The order of the low levels of He₂H₂⁴⁺ (60° rhombus, R = 2.5 bohr)

Two electrons move in the continuum around fixed nuclei: He(1), H(1), He(2) and H(2) go round a rhombus of side R, whose angle at He(1) is 60°, where R = 2.5. In atomic units Ĥ = h₁ + h₂ + 1/r₁₂, with h = −∇²/2 − 2/r_He(1) − 1/r_H(1) − 2/r_He(2) − 1/r_H(2). Energies omit the nuclear repulsion, 1/2.5 + 4·2/2.5 + 4/4.33 ≈ 4.524. The point group is D2h, with He(1) at (2.17, 0, 0), H(1) at (0, 1.25, 0), He(2) at (−2.17, 0, 0) and H(2) at (0, −1.25, 0). Levels are numbered 1¹Ag, 2¹Ag, … in each sector. How much of their order can be proved?

Bounds are rounded outwards (lower ones down, upper ones up). Gaps come from the printed numbers.

The states of h below −0.87 are counted by the eigenvalues above 1 of its Birman–Schwinger kernel. Expanding that in 2024 Sturmians, with a bound on the rest, shows that eigenvalue number 27 is at most 0.981, so there are only 26: 7×ag + 5×b₃u + 4×b₂u + 4×b₁u + 2×b₁g + 2×b₂g + b₃g + au. Gaussian orbitals |i⟩ approximate those, and b₃g + 3×ag + 2×b₃u + b₂u + b₁g + b₁u + b₂g more allow for correlation. Bounds on their residuals prove h ≥ Σ eᵢ|i⟩⟨i| − 0.87(1 − P), where P projects on all 36. These are the main ones used below, with their radius about the centre of charge, their mean inverse distance from each kind of centre (which shows where they sit) and their e:

orbital | √⟨r²⟩ | ⟨1/r_He(1)⟩ | ⟨1/r_H(1)⟩ | e
1ag | 2.17 | 1.05 | 0.44 | −3.3107
1b₃u | 2.25 | 1.11 | 0.41 | −3.2761
2ag | 1.65 | 0.55 | 0.77 | −2.5258
1b₂u | 1.87 | 0.40 | 0.82 | −2.2237
1b₁u | 2.3 | 0.40 | 0.46 | −1.8390
1b₁g | 2.7 | 0.44 | 0.42 | −1.6332
3ag | 3.0 | 0.36 | 0.42 | −1.5236

Without repulsion a configuration has its bare energy, the sum of its e. A state with an electron outside P is only known to lie above −3.3107 − 0.87 = −4.1807, a ceiling on every bound from these orbitals. Bazley's projection restores part of the repulsion: by Cauchy–Schwarz, 1/r₁₂ is at least the operator that is (Q r₁₂ Q)⁻¹ on a set Q of configurations and 0 elsewhere, so that replacement lowers every level. Here Q holds all 1296 products, and the true Ĥ in the same space gives upper bounds (24 s). Each gap is relative to the level's distance below the one-electron ion at −3.309.

level | leading configuration (uncertified) | its bare energy | lower | upper | gap
1¹Ag | (1ag)² 54% | −3.3107 − 3.3107 = −6.6214 | −6.340 | −6.334 | 0.20%
1³B₃u | 1ag 1b₃u over 99% | −3.3107 − 3.2761 = −6.5868 | −6.338 | −6.333 | 0.17%
1¹B₃u | 1ag 1b₃u 69% | −3.3107 − 3.2761 = −6.5868 | −5.679 | −5.625 | 2.3%
2¹Ag | (1b₃u)² 35% | −3.2761 − 3.2761 = −6.5522 | −5.676 | −5.622 | 2.3%
1³Ag | 1ag 2ag 98% | −3.3107 − 2.5258 = −5.8365 | −5.430 | −5.420 | 0.47%
2³B₃u | 1b₃u 2ag 98% | −3.2761 − 2.5258 = −5.8019 | −5.398 | −5.389 | 0.43%
3¹Ag | 1ag 2ag 64% | −3.3107 − 2.5258 = −5.8365 | −5.272 | −5.202 | 3.7%
2¹B₃u | 1b₃u 2ag 65% | −3.2761 − 2.5258 = −5.8019 | −5.256 | −5.189 | 3.6%
1³B₂u | 1ag 1b₂u 97% | −3.3107 − 2.2237 = −5.5344 | −5.158 | −5.145 | 0.71%
1¹B₂u | 1ag 1b₂u 95% | −3.3107 − 2.2237 = −5.5344 | −5.135 | −5.120 | 0.83%
1³B₁g | 1b₃u 1b₂u 97% | −3.2761 − 2.2237 = −5.4998 | −5.123 | −5.111 | 0.67%
1¹B₁g | 1b₃u 1b₂u 96% | −3.2761 − 2.2237 = −5.4998 | −5.121 | −5.108 | 0.72%
1³B₁u | 1ag 1b₁u 89% | −3.3107 − 1.8390 = −5.1497 | −4.809 | −4.801 | 0.54%
1¹B₁u | 1ag 1b₁u 86% | −3.3107 − 1.8390 = −5.1497 | −4.794 | −4.783 | 0.75%
1¹B₂g | 1b₃u 1b₁u 82% | −3.2761 − 1.8390 = −5.1151 | −4.780 | −4.772 | 0.55%
1³B₂g | 1b₃u 1b₁u 86% | −3.2761 − 1.8390 = −5.1151 | −4.778 | −4.771 | 0.48%
2³B₁g | 1ag 1b₁g 85% | −3.3107 − 1.6332 = −4.9439 | −4.599 | −4.588 | 0.86%
2¹B₁g | 1ag 1b₁g 78% | −3.3107 − 1.6332 = −4.9439 | −4.581 | −4.566 | 1.2%
2³B₂u | 1b₃u 1b₁g 81% | −3.2761 − 1.6332 = −4.9093 | −4.576 | −4.565 | 0.88%
2¹B₂u | 1b₃u 1b₁g 74% | −3.2761 − 1.6332 = −4.9093 | −4.560 | −4.546 | 1.1%
2³Ag | 1ag 3ag 76% | −3.3107 − 1.5236 = −4.8343 | −4.555 | −4.549 | 0.48%
4¹Ag | 1ag 3ag 67% | −3.3107 − 1.5236 = −4.8343 | −4.552 | −4.545 | 0.57%

The same calculation puts every other level at −4.538 or above, so exactly 12·1 + 10·3 = 42 states lie lower, counting each level's spin and spatial degeneracy. The proved order is {1¹Ag, 1³B₃u} < {1¹B₃u, 2¹Ag} < 1³Ag < 2³B₃u < {3¹Ag, 2¹B₃u} < 1³B₂u < {1¹B₂u, 1³B₁g, 1¹B₁g} < 1³B₁u < 1¹B₁u < {1¹B₂g, 1³B₂g} < 2³B₁g < {2¹B₁g, 2³B₂u} < {2¹B₂u, 2³Ag, 4¹Ag}, with overlapping enclosures in braces. Repulsion puts 2³B₃u below 3¹Ag, although 1b₃u 2ag starts 0.0346 above 1ag 2ag.

Separate Temple–Lehmann bounds with correlated Gaussians narrow 1¹Ag to [−6.33489800, −6.33489282], 1³B₃u to [−6.3333143, −6.3333030], 1¹B₃u to [−5.6310774, −5.6310175], 2¹Ag to [−5.628376, −5.628344] and 3¹Ag to [−5.212144, −5.212063]. That sharpens the order to 1¹Ag < 1³B₃u < 1¹B₃u < 2¹Ag < 1³Ag < 2³B₃u < {2¹B₃u, 3¹Ag} < 1³B₂u < {1¹B₂u, 1³B₁g, 1¹B₁g} < 1³B₁u < 1¹B₁u < {1¹B₂g, 1³B₂g} < 2³B₁g < {2¹B₁g, 2³B₂u} < {2¹B₂u, 2³Ag, 4¹Ag}.

Where one configuration makes up at least half of both a triplet and a singlet of the same symmetry, the best of these enclosures test Hund's rule. The means are those of the pure configuration in each spin:

configuration | levels | ⟨r₁₂⟩ | ⟨1/r₁₂⟩ | singlet − triplet | lower level
1ag 1b₃u | 1³B₃u, 1¹B₃u | 4.14, 1.17 | 0.253, 1.19 | [0.7022256, 0.7022968] | triplet
1ag 2ag | 1³Ag, 3¹Ag | 2.61, 2.46 | 0.427, 0.574 | [0.207856, 0.217937] | triplet
1b₃u 2ag | 2³B₃u, 2¹B₃u | 2.75, 2.45 | 0.422, 0.548 | [0.133, 0.209] | triplet
1ag 1b₂u | 1³B₂u, 1¹B₂u | 2.79, 2.65 | 0.401, 0.449 | [0.010, 0.038] | triplet
1b₃u 1b₂u | 1³B₁g, 1¹B₁g | 2.79, 2.78 | 0.400, 0.416 | [−0.010, 0.015] | undecided
1ag 1b₁u | 1³B₁u, 1¹B₁u | 3.00, 2.87 | 0.391, 0.439 | [0.007, 0.026] | triplet
1b₃u 1b₁u | 1³B₂g, 1¹B₂g | 3.00, 2.97 | 0.392, 0.422 | [−0.009, 0.006] | undecided
1ag 1b₁g | 2³B₁g, 2¹B₁g | 3.16, 3.10 | 0.402, 0.463 | [0.007, 0.033] | triplet
1b₃u 1b₁g | 2³B₂u, 2¹B₂u | 3.24, 3.09 | 0.400, 0.465 | [0.005, 0.030] | triplet
1ag 3ag | 2³Ag, 4¹Ag | 3.49, 3.45 | 0.343, 0.381 | [−0.003, 0.010] | undecided